Bounds on the pair-binding energy of a hexagonal prism in the attractive Hubbard model

The 12 sites have one orbital each, and the 18 bonds are 1–2–3–4–5–6, 7–8–9–10–11–12, 1–6, 1–7, 2–8, 3–9, 4–10, 5–11, 6–12 and 7–12. The Hamiltonian is H = −t Σ hᵢⱼ + U Σ nᵢ↑nᵢ↓, where hᵢⱼ = Σσ (c†ᵢσ cⱼσ + h.c.) hops along a bond. Here t = 1 and U = −1, so energies are in units of t.

E(N) is the lowest energy of this finite lattice model with N electrons and any spin. We bound Δ = E(12) + E(10) − 2E(11).

Bounds are rounded outwards (lower ones down, upper ones up, after a tiny safety margin that can shift even round values). Differences and percentages come from the printed numbers.

The one-electron levels are ±3, ±2 (twice), ±1 and 0 (four times), so 11 free electrons leave an open shell, with three in the four orbitals at 0.

energy | N = 10 | N = 11 | N = 12 | second difference
free electrons | −16.000 | −16.000 | −16.000 | 0.000
least interaction energy | −5 | −5 | −6 | −1
best determinant found (upper bounds) | −18.283 | −18.720 | −19.413 | −0.256
Lanczos vector (upper bounds) | −18.526 | −18.862 | −19.553 | −0.355

The Lanczos vectors have spins 0, 1/2 and 0. To prove Δ < 0, a lower bound on E(11) must exceed the mean of its neighbours' upper bounds, −19.0395. For each N we minimize ⟨H⟩ over moments for which ⟨A†B⟩ is a positive semidefinite matrix and ⟨A†(Σnᵢ − N)⟩ = 0, averaging over the 24 permutations of the sites that preserve H, and verify the dual solution in interval arithmetic. For N = 11 every multiplet has a member with total Sᶻ = ½, so that is fixed too. Rung 0 draws A and B from 1, cᵢσ, nᵢ, nᵢ↑nᵢ↓, cᵢ↑cᵢ↓ and the spins Sᵢ, and each later rung adds a family, all together with adjoints, spin-rotated images and i ↔ j.

rung | added | most moments | seconds | E(10) ≥ | E(11) ≥ | E(12) ≥ | Δ ≥ | Δ ≤
0 | – | 73 | 0.2 | −21.001 | −21.001 | −22.001 | −5.278 | 3.923
1 | nᵢ↓cᵢ↑ on the 12 sites | 101 | 0.2 | −19.067 | −19.544 | −20.145 | −1.488 | 1.009
2 | c†ⱼ↓cᵢ↑cᵢ↓ on the 18 bonds | 232 | 0.4 | −19.058 | −19.531 | −20.133 | −1.467 | 0.983
3 | nᵢcⱼ↑ on the 18 bonds | 443 | 0.8 | −18.747 | −19.206 | −19.778 | −0.801 | 0.333
4 | c†ᵢσ cⱼσ′ and cᵢσ cⱼσ′ on the 18 bonds | 656 | 1.3 | −18.747 | −19.205 | −19.778 | −0.801 | 0.331
5 | c†ₖ↓cᵢ↑cᵢ↓ on the 24 pairs i, k two bonds apart | 1038 | 3.8 | −18.734 | −19.178 | −19.768 | −0.778 | 0.277
6 | nᵢcₖ↑ on the 24 pairs i, k two bonds apart | 1457 | 12 | −18.724 | −19.122 | −19.763 | −0.763 | 0.165
7 | Sᶻᵢcⱼ↑ + S⁻ᵢcⱼ↓ on the 18 bonds | 1945 | 24 | −18.709 | −19.112 | −19.752 | −0.737 | 0.145

No rung decides the sign of Δ, which the trial states put at −0.355. The last brackets on the three energies are 0.183, 0.250 and 0.199 wide, which makes that on Δ 0.882 wide, or 248% of the trial states' |Δ|.

Rung 7 gives these bounds when it is told less about the sector. With only the mean number fixed, it admits an equal mixture of 10 and 12 electrons, so no list of operators could prove Δ < 0.

rung 7 with | E(10) ≥ | E(11) ≥ | E(12) ≥ | Δ ≥ | Δ ≤
no condition on Sᶻ | −18.709 | −19.241 | −19.752 | −0.737 | 0.403
only ⟨Σnᵢ⟩ = N | −18.709 | −19.241 | −19.752 | −0.737 | 0.403

These are some of the last rung's uncertified moments, with the symmetry-averaged trial states' in brackets.

moment | N = 10 | N = 11 | N = 12
⟨n₁⟩ | 0.833 (0.833) | 0.917 (0.917) | 1.000 (1.000)
Σ⟨nᵢ↑nᵢ↓⟩ | 2.875 (2.716) | 3.287 (3.053) | 3.911 (3.765)

Around other electron numbers, rung 7 gives:

N | E(N) ≥ | E(N) ≤ | Δ ≥ | trial Δ | Δ ≤
7 | −16.125 | −16.102 | – | – | –
8 | −17.504 | −17.472 | 0.873 | 1.017 | 1.081
9 | −17.946 | −17.825 | −0.563 | −0.348 | −0.106
10 | −18.709 | −18.526 | −0.006 | 0.365 | 0.731
11 | −19.112 | −18.862 | −0.737 | −0.355 | 0.145
12 | −19.752 | −19.553 | −0.118 | 0.382 | 0.780
13 | −20.112 | −19.862 | −0.737 | −0.355 | 0.145
14 | −20.709 | −20.526 | −0.006 | 0.365 | 0.731
15 | −20.946 | −20.825 | – | – | –